A characteristic polynomial for Rydberg atoms with blockade on a bow tie

The bonds ⟨ij⟩ are 1–2, 1–3, 2–3, 3–4, 3–5, 4–5. Each atom is 0 or 1 (excited, at energy δ), and bonded atoms are never both excited. Each allowed flip has amplitude −g. Enclose the lowest eigenvalue E₀ for
  (a) g = 1; δ = 2
  (b) g = 1; δ = −3
  (c) g = 2 on site 3 and 3 elsewhere; δ = −4 on site 3 and 0 elsewhere
  (d) g = 1 on site 3 and 2 elsewhere; δ = −6 on site 3 and 2 elsewhere

Bounds are rounded outwards (lower ones down, upper ones up). Percentages come from the rounded numbers as printed.

(a) No off-diagonal element is positive, so by Perron–Frobenius some ground state is nonnegative and has every symmetry. Up to the site permutations (1 4 2 5) and (1 2), the amplitudes (with their weights) are ψ₁ on 00000 (1), ψ₂ on 10000 (4), ψ₃ on 00100 (1), ψ₄ on 10010 (4). The weight w counts the configurations that share an amplitude. H is symmetric for the squared norm Σ wψ², and ⟨H⟩ = Σ wψ(Hψ)/Σ wψ². On the amplitudes, H acts as
  (Hψ)₁ = −4ψ₂ − ψ₃
  (Hψ)₂ = −ψ₁ + 2ψ₂ − 2ψ₄
  (Hψ)₃ = −ψ₁ + 2ψ₃
  (Hψ)₄ = −2ψ₂ + 4ψ₄
The sums of the principal minors, size by size, are 2 + 2 + 4 = 8; −4 − 1 + 4 + 4 + 8 = 11; −10 − 16 − 4 + 8 = −22; −36. So q(x) = det(x − H) = x⁴ − 8x³ + 11x² + 22x − 36.

Expand about a whole number just below the spectrum: q(−2 + u) = u⁴ − 16u³ + 83u² − 150u + 44. The roots u are real because H is Hermitian, and positive because the signs alternate. With cₖ the coefficient of uᵏ, Σ 1/u = −c₁/c₀ and Σ 1/u² = (c₁² − 2c₀c₂)/c₀², and each sum exceeds the term of the lowest root. Σ 1/u = 75/22 gives E₀ ≥ −1.7067 (Newton's step), and Σ 1/u² = (150² − 2·44·83)/44² gives E₀ ≥ −2 + 44/√15196 ≥ −1.6431. The quotient of the sums is a weighted mean of the roots, so E₀ ≤ −2 + 150·44/15196 ≤ −1.5656. The trial state ψ = (9, 3, 2, 1) has Hψ = (−14, −5, −5, −2) and ⟨H⟩ = (−126 − 60 − 10 − 8)/(81 + 36 + 4 + 4) = −1.632.

Hence −1.6431 ≤ E₀ ≤ −1.632, a gap of 0.68% of the trial energy's depth below the best unsymmetrized configuration (at 0). Numerically (uncertified) E₀ ≈ −1.6397, so the upper bound has 69% of the slack.

(b) Now
  (Hψ)₁ = −4ψ₂ − ψ₃
  (Hψ)₂ = −ψ₁ − 3ψ₂ − 2ψ₄
  (Hψ)₃ = −ψ₁ − 3ψ₃
  (Hψ)₄ = −2ψ₂ − 6ψ₄
The minors add to −3 − 3 − 6 = −12; −4 − 1 + 9 + 14 + 18 = 36; 15 + 24 + 6 − 42 = 3; −86. So q(x) = x⁴ + 12x³ + 36x² − 3x − 86.

Now q(−8 + u) = u⁴ − 20u³ + 132u² − 323u + 194. Σ 1/u = 323/194 gives E₀ ≥ −7.3994, and Σ 1/u² = (323² − 2·194·132)/194² gives E₀ ≥ −8 + 194/√53113 ≥ −7.1583. Their quotient gives E₀ ≤ −8 + 323·194/53113 ≤ −6.8202. The trial state ψ = (3, 5, 1, 9) has Hψ = (−21, −36, −6, −64) and ⟨H⟩ = (−63 − 720 − 6 − 2304)/(9 + 100 + 1 + 324) = −3093/434 ≤ −7.1267.

Hence −7.1583 ≤ E₀ ≤ −7.1267, a gap of 2.8% of the trial energy's depth below the best unsymmetrized configuration (at −6). Numerically E₀ ≈ −7.1278, so the lower bound has 97% of the slack.

(c) Now
  (Hψ)₁ = −12ψ₂ − 2ψ₃
  (Hψ)₂ = −3ψ₁ − 6ψ₄
  (Hψ)₃ = −2ψ₁ − 4ψ₃
  (Hψ)₄ = −6ψ₂
The minors add to −4; −36 − 4 − 36 = −76; 144 + 144 = 288; 144. So q(x) = x⁴ + 4x³ − 76x² − 288x + 144.

Now q(−9 + u) = u⁴ − 32u³ + 302u² − 864u + 225. Σ 1/u = 96/25 gives E₀ ≥ −8.7396, and Σ 1/u² = (864² − 2·225·302)/225² gives E₀ ≥ −9 + 225/√610596 ≥ −8.7121. Their quotient gives E₀ ≤ −9 + 864·225/610596 ≤ −8.6816. The trial state ψ = (9, 6, 4, 4) has Hψ = (−80, −51, −34, −36) and ⟨H⟩ = (−720 − 1224 − 136 − 576)/(81 + 144 + 16 + 64) = −2656/305 ≤ −8.7081.

Hence −8.7121 ≤ E₀ ≤ −8.7081, a gap of 0.085% of the trial energy's depth below the best unsymmetrized configuration (at −4). Numerically E₀ ≈ −8.71134, so the upper bound has 81% of the slack.

(d) Now
  (Hψ)₁ = −8ψ₂ − ψ₃
  (Hψ)₂ = −2ψ₁ + 2ψ₂ − 4ψ₄
  (Hψ)₃ = −ψ₁ − 6ψ₃
  (Hψ)₄ = −4ψ₂ + 4ψ₄
The minors add to 2 − 6 + 4 = 0; −16 − 1 − 12 − 8 − 24 = −61; 94 − 64 − 4 + 48 = 74; 392. So q(x) = x⁴ − 61x² − 74x + 392.

Now q(−7 + u) = u⁴ − 28u³ + 233u² − 592u + 322. Σ 1/u = 296/161 gives E₀ ≥ −6.4561, and Σ 1/u² = (592² − 2·322·233)/322² gives E₀ ≥ −7 + 322/√200412 ≥ −6.2808. Their quotient gives E₀ ≤ −7 + 592·322/200412 ≤ −6.0488. The trial state ψ = (3, 1, 12, 0) has Hψ = (−20, −4, −75, −4) and ⟨H⟩ = (−60 − 16 − 900)/(9 + 4 + 144) = −976/157 ≤ −6.2165.

Hence −6.2808 ≤ E₀ ≤ −6.2165, a gap of 30% of the trial energy's depth below the best unsymmetrized configuration (at −6). Numerically E₀ ≈ −6.2584, so the upper bound has 65% of the slack.